Sums of squares for a spin-½ chain with XYY, X and Z terms

Each site n ∈ ℤ has a spin ½, with Pauli matrices Xₙ, Yₙ, Zₙ, and

H = Σₙ [−XₙYₙ₊₁Yₙ₊₂ + 0.5 (Xₙ + Zₙ)].

Bound the ground-state energy per site, e, by writing H as a constant plus squares.

Bounds are rounded outwards (lower ones down, upper ones up). Gaps come from the printed numbers.

Term by term, e ≥ −2. Anticommuting terms do better, with a term shared among its translates where that helps: (−0.5X₁Y₂Y₃ − 0.5X₂Y₃Y₄ + 0.5X₃ + 0.5Z₃)² = 1, so e ≥ −1.

A square A†A has a nonnegative mean, and a Pauli string's lies in [−1, 1]. Write ≃ for equality once summed over translates.
A = 10 + 5X₃ + 5Z₃ + Y₂Y₃ − 4X₁Y₂Y₃ − 4X₂Y₃Y₄ − 2X₃Y₄Y₅ has A†A = 187 − 8X₁ + 100X₃ + 100Z₃ + 20Y₂Y₃ − 20Y₄Y₅ − 80X₁Y₂Y₃ − 80X₂Y₃Y₄ − 40X₃Y₄Y₅ ≃ 187 + 92X₁ + 100Z₁ − 200X₁Y₂Y₃.
The summand of H is then ≃ 0.005 A†A − 0.935 + 0.04 X₁, so e ≥ −0.935 − 0.04 = −0.975.

Matrix-product states of bond dimension χ give e ≤ −0.897 (χ = 2), −0.9312 (χ = 4) and −0.9314 (χ = 8 to 32). The best product state found has −0.7975, which puts the correlation energy at about 0.1339. Gaps to −0.9314 below are fractions of that.

A semidefinite program finds the best squares built from all strings, of limited length, in a window of sites, with leftover terms of H bounded by their size:

most factors | most sites spanned | window | strings | e ≥ | gap | time
1 | 1 | 4 | 13 | −1.708 | 580% | 0.01 s
1 | 1 | 12 | 37 | −1.708 | 580% | 0.02 s
2 | 2 | 4 | 40 | −0.989 | 43% | 0.03 s
2 | 2 | 10 | 112 | −0.969 | 28% | 0.3 s
2 | 3 | 6 | 100 | −0.949 | 13% | 0.2 s
3 | 3 | 4 | 112 | −0.982 | 38% | 0.1 s
3 | 3 | 6 | 208 | −0.9358 | 3.3% | 2 s
2 | 3 | 10 | 184 | −0.945 | 10% | 3 s

So −0.9358 ≤ e ≤ −0.9314. The lower bound comes from the row (3, 3, 6), by a separate certificate that is not printed. The row (2, 3, 6) falls from −0.949 to −0.962 when the squares may not use XₙYₙ₊₁ anywhere, −0.961 without Yₙ, −0.955 without XₙZₙ₊₁, −0.953 without Xₙ, −0.953 without Zₙ, −0.952 without XₙXₙ₊₁, −0.952 without YₙYₙ₊₁ and −0.951 without ZₙYₙ₊₁. Other strings, which it uses no more than these, were not tested.

uncertified mean | best row's optimum | trial state
XₙYₙ₊₁Yₙ₊₂ | 0.378 | 0.364
Xₙ | −0.602 | −0.622
Zₙ | −0.513 | −0.512